Exact dimer ground states of a spin-(1, 1, 1, 1, ½) chain with two dimers and a lone spin per cell

Each cell n ∈ ℤ has spins aₙ, bₙ, cₙ, dₙ and fₙ of lengths 1, 1, 1, 1 and ½ (ħ = 1), in that order. With Tₙ = aₙ + bₙ and Uₙ = cₙ + dₙ,

H = D + λV, D = Σₙ [0.5 Tₙ² + 0.5 Uₙ²], V = Σₙ [dₙ·Tₙ₊₁ + fₙ·Tₙ₊₁ + 2 bₙ·Uₙ + fₙ·Uₙ].

Singlets on these dimers have energy 0. Bracket the range −λ₋ ≤ λ ≤ λ₊ in which no state is lower.

Bounds are rounded outwards (lower ones down, upper ones up), but values after ≈ are rounded to the nearest. Percentages come from the printed bounds.

If C is a spin, or a sum of spins, outside a dimer of total spin T, and has length at most ℓ, then −r T²/2 ≤ C·T ≤ ℓ T²/2, with r = 1 for ℓ = ½ and ℓ + 1 otherwise, the triplet being the worst case. H ≥ 0 as long as each dimer's term in D pays for its terms in λV.

For λ > 0, the terms of V, grouped by dimer, obey (dₙ₋₁ + fₙ₋₁)·Tₙ ≥ −(5/2) Tₙ²/2 and (bₙ + fₙ)·Uₙ + bₙ·Uₙ ≥ −(5/2 + 2) Uₙ²/2, so λ₊ ≥ 2/9. H is also the sum of the translates of

0.5 T₂² + 0.5 U₁² + λ[d₁·T₂ + f₁·T₂ + 2 b₁·U₁ + f₁·U₁],

which on b₁…b₂ first turns negative at |λ| = 0.2336 for total spin ½, 0.4315 for 3/2, 0.7218 for 5/2 and 1.3879 for 7/2 (and no sooner for any other), so λ₊ ≥ 0.233.

Any state with ⟨λV⟩ < 0 wins once |λ| > ⟨D⟩/|⟨V⟩|. Trial states that gained little or nothing are left out. As a product state that repeats every two cells, couple a₁ + d₁ (spin 2) with b₁ to total spin 1, pointing up, so that, for example, ⟨a₁·b₁⟩ = −3/2, ⟨aᶻ₁⟩ = 3/4 and ⟨bᶻ₁⟩ = −1/2; likewise a₂ + d₂ with b₂, pointing down; couple c₁ with f₁ to total spin ½, pointing down, so that ⟨c₁·f₁⟩ = −1, ⟨cᶻ₁⟩ = −2/3 and ⟨fᶻ₁⟩ = 1/6; likewise c₂ with f₂, pointing up. Per cell this has ⟨D⟩ = 2 and ⟨V⟩ = −55/16, so λ₊ ≤ 32/55 ≈ 0.5818. The best state of a finite run, with singlets and unpolarized lone spins elsewhere, gives λ₊ ≤ 1/2 on a₁…d₁ (total spin 1), 0.3846 on a₁…f₁ (½), 0.3525 on f₁…f₂ (0) and 0.3416 on c₁…f₂ (0). Matrix-product states of bond dimension χ give λ₊ ≤ 0.6990/2.0570 ≤ 0.3399 (χ = 8) and 0.8409/2.4953 ≤ 0.337 (χ = 16). Sharing each term among its copies in a cluster, equally or optimally, gives these lower bounds on λ₊:

best cluster tried of each length | equal shares | optimized | short of 0.337 by | time
b₁…b₂ | 0.233 | 0.233 | 31% | 0.03 s
d₁…f₂ | 0.323 | 0.323 | 4.2% | 0.05 s
b₁…d₂ | 0.1999 | 0.3278 | 2.7% | 1 s
d₁…b₃ | 0.294 | 0.3297 | 2.2% | 7 s

So 0.3297 ≤ λ₊ ≤ 0.337. The lower bound comes from the row d₁…b₃, and the upper from the state with χ = 16, by separate certificates that are not printed.

For λ < 0, the terms of −V, grouped by dimer, obey −(dₙ₋₁ + fₙ₋₁)·Tₙ ≥ −(3/2) Tₙ²/2 and −(bₙ + fₙ)·Uₙ − bₙ·Uₙ ≥ −(3/2 + 1) Uₙ²/2, so λ₋ ≥ 2/5.

As a product state that repeats every cell, couple b₁ + c₁ (spin 2) with a₁ to total spin 1, pointing up, so that, for example, ⟨a₁·b₁⟩ = −3/2, ⟨bᶻ₁⟩ = 3/4 and ⟨aᶻ₁⟩ = −1/2; point d₁, f₁ up. Per cell this has ⟨D⟩ = 13/4 and ⟨V⟩ = 19/4, so λ₋ ≤ 13/19 ≈ 0.6842. Finite runs give λ₋ ≤ 0.5542 on a₁…f₁ (total spin 3/2), 0.5321 on f₁…f₂ (2) and 0.5138 on c₁…f₂ (2). Matrix-product states give λ₋ ≤ 1.3993/2.7547 ≤ 0.508 (χ = 4), 1.3721/2.7465 ≤ 0.4996 (χ = 8) and 1.3667/2.7394 ≤ 0.499 (χ = 16). Clusters give these lower bounds on λ₋:

best cluster tried of each length | equal shares | optimized | short of 0.499 by | time
b₁…b₂ | 0.3999 | 0.3999 | 20% | 0.05 s
c₁…d₂ | 0.383 | 0.483 | 3.2% | 0.2 s
c₁…f₂ | 0.345 | 0.487 | 2.4% | 0.7 s
b₁…f₂ | 0.3999 | 0.487 | 2.4% | 8 s

So 0.487 ≤ λ₋ ≤ 0.499. The lower bound comes from the row c₁…f₂, and the upper from the state with χ = 16, by separate certificates that are not printed.